Temple's bound for Li₄H¹²⁺ as a piece of the face-centred cubic lattice

Nuclei 1–5, of charges 3, 3, 1, 3, 3, are fixed at (0,1,0), (0,1,2), (1,1,1), (2,0,1) and (2,2,1), in units of 1/√2. An electron in ℝ³, at distances r₁, …, r₅ from them, has H = −½Δ − 3/r₁ − 3/r₂ − 1/r₃ − 3/r₄ − 3/r₅ in atomic units. We enclose its ground energy E from a trial function's mean ⟨H⟩ and variance σ².

Bounds are rounded outwards (lower ones down, upper ones up), and gaps come from the printed numbers. Each basis's ⟨H⟩ and Eckart's numerator are rounded up, and ρ and Eckart's denominator down.

The point group D₂d makes the sites within {1,2,4,5} equivalent. The distances, which the sums use unrounded, are
site | to 1 | to 2 | to 3 | to 4 | to 5 | others' charge/distance, summed | ⟨H⟩ in its 1s orbital
1 | 0 | 1.41 | 1 | 1.73 | 1.73 | 6.59 | −11.1
3 | 1 | 1 | 0 | 1 | 1 | 12.0 | −9.25

The ground state has no node, so the group leaves it unchanged, and all trial functions below are invariant too. If ρ is at most the next level of that symmetry, then ⟨(H−E)(H−ρ)⟩ ≥ 0, so E ≥ ⟨H⟩ − σ²/(ρ − ⟨H⟩) once ⟨H⟩ < ρ. Birman–Schwinger with N Sturmian shells on each of the 5 sites and a bounded tail certifies these floors under the first three such levels:
N | lowest | second | third | time
2 | −20.1 | −13.4 | −11.9 | 20 ms
4 | −13.5 | −9.92 | −7.33 | 20 ms
6 | −12.7 | −8.77 | −6.76 | 40 ms
8 | −12.5 | −8.50 | −6.73 | 70 ms
12 | −12.4 | −8.38 | −6.72 | 0.6 s
18 | −12.38 | −8.336 | −6.712 | 11 s
So take ρ = −8.34.

As a first trial function u, add up
−e^(−0.6rᵢ²) + 7e^(−3rᵢ²) + 8e^(−20rᵢ²) for i = 1,2,4,5;
6e^(−0.6r₃²) + 10e^(−3r₃²) + e^(−20r₃²).
With T = −½Δ and V = T − H, normalized u has ⟨T⟩ = 2.76, ⟨V⟩ = 15.01, ‖Tu‖² = 37.1, 2⟨Tu,Vu⟩ = 140.1 and ⟨V²⟩ = 265.9. So ⟨H⟩ is in [−12.26, −12.25] and σ² = ‖Hu‖² − ⟨H⟩² ≈ 37.1 − 140.1 + 265.9 − 150.1, from unrounded integrals, is at most 12.9, which gives E ≥ −12.26 − 12.9/3.91 ≥ −15.6.

Now give each site Gaussians with exponents 0.15×2.5ʲ, j = 0–31 for s, 1–10 for p, 1–6 for d and 2–4 for f, and keep their combinations of that symmetry; the interval integrals take 9.3 s. Temple uses the Ritz vector, and Lehmann's bound is Temple's maximized over the basis, which grows in j or in angular momentum, whichever gives the smaller σ². The split is the percentage of σ² within 0.05 of a site, from 0.05 to 0.5, and beyond 0.5 (uncertified).
basis | size | ⟨H⟩ | σ² ≤ | split | Temple | Lehmann | its gap/(−E)
s, j≤3 | 8 | −12.00 | 11.0 | 38/53/9 | −15.1 | −13.3 | 11%
s, j≤6 | 14 | −12.321 | 10.1 | 84/14/2 | −14.86 | −12.93 | 4.9%
s, j≤10 | 22 | −12.332 | 2.54 | 78/14/8 | −12.97 | −12.67 | 2.7%
s, j≤15 | 32 | −12.332 | 0.794 | 31/45/24 | −12.54 | −12.50 | 1.4%
sp, j≤15 | 52 | −12.3648 | 0.263 | 80/9/11 | −12.431 | −12.407 | 0.34%
sp, j≤20 | 62 | −12.3648 | 0.0758 | 30/31/39 | −12.384 | −12.383 | 0.15%
spd, j≤20 | 86 | −12.36748 | 0.0249 | 86/6/8 | −12.3737 | −12.3727 | 0.042%
spd, j≤25 | 96 | −12.36748 | 0.00570 | 39/26/35 | −12.3689 | −12.3688 | 0.011%
spdf, j≤25 | 111 | −12.367570 | 0.00252 | 86/5/9 | −12.36820 | −12.36817 | 0.0049%
spdf, j≤31 | 123 | −12.367570 | 0.000509 | 30/24/46 | −12.36770 | −12.36769 | 0.00097%
In the last row Temple's bound is 0.000509/4.03 ≈ 0.00013 under ⟨H⟩, and beats the Sturmian floor −12.38.

Raising the top exponent from 1.3×10⁹ to 3.3×10¹¹ divides σ² by 5.0 and lifts Temple's bound by 0.00050, while the unrounded ⟨H⟩ moves by less than 10⁻⁹. A missing cusp costs variance in proportion to (charge × ψ)² at the site. The best ψ has |ψ| = 1.1 at {1,2,4,5} and |ψ| = 0.84 at {3}, which, counting every site, predicts shares of 98% and 2%; within 0.05 of the sites, the row spdf, j≤25 has 98% and 2%. In the row s, j≤6, Lehmann's vector cuts Temple's error, measured from −12.367570, 4.4-fold although only 66% of it is the wanted state; 33% is the last row's second Ritz state, at −8.32.

Leaving out some of the 123 functions moves the two unrounded bounds as follows:
left out | ⟨H⟩ rises by | Lehmann falls by
j>10 | 5.3×10⁻⁵ | 0.069
exponents up to 0.375 | 3.9×10⁻⁶ | 9.7×10⁻⁶
p | 0.0040 | 0.017
d | 0.0012 | 0.0055
f | 8.9×10⁻⁵ | 0.00061
those on {1,2,4,5} | 0.41 | 0.37
those on {3} | 0.017 | 0.010

The second level's floor from N = 2, −13.4, is under E itself and can't serve as ρ. With ρ = −9.92 from N = 4, Temple's last gap would be 0.00021 in place of 0.00013. Ignoring symmetry, ρ couldn't exceed the first excited level, about −11.25 (uncertified), which would widen the gap at least 3.6-fold. Lehmann's method with two levels under ρ = −6.72 gives E ≥ −12.36766. Its floor for the second level of this symmetry, with the second Ritz value, puts that level in [−8.31915, −8.31861], which is [4.04842, 4.04905] above E. By Eckart's inequality, at most (⟨H⟩ − E)/(ρ − E) ≤ 9.0×10⁻⁵/4.02 ≤ 2.3×10⁻⁵ of the last Ritz vector's squared norm lies outside the true state. Altogether −12.36766 ≤ E ≤ −12.36757.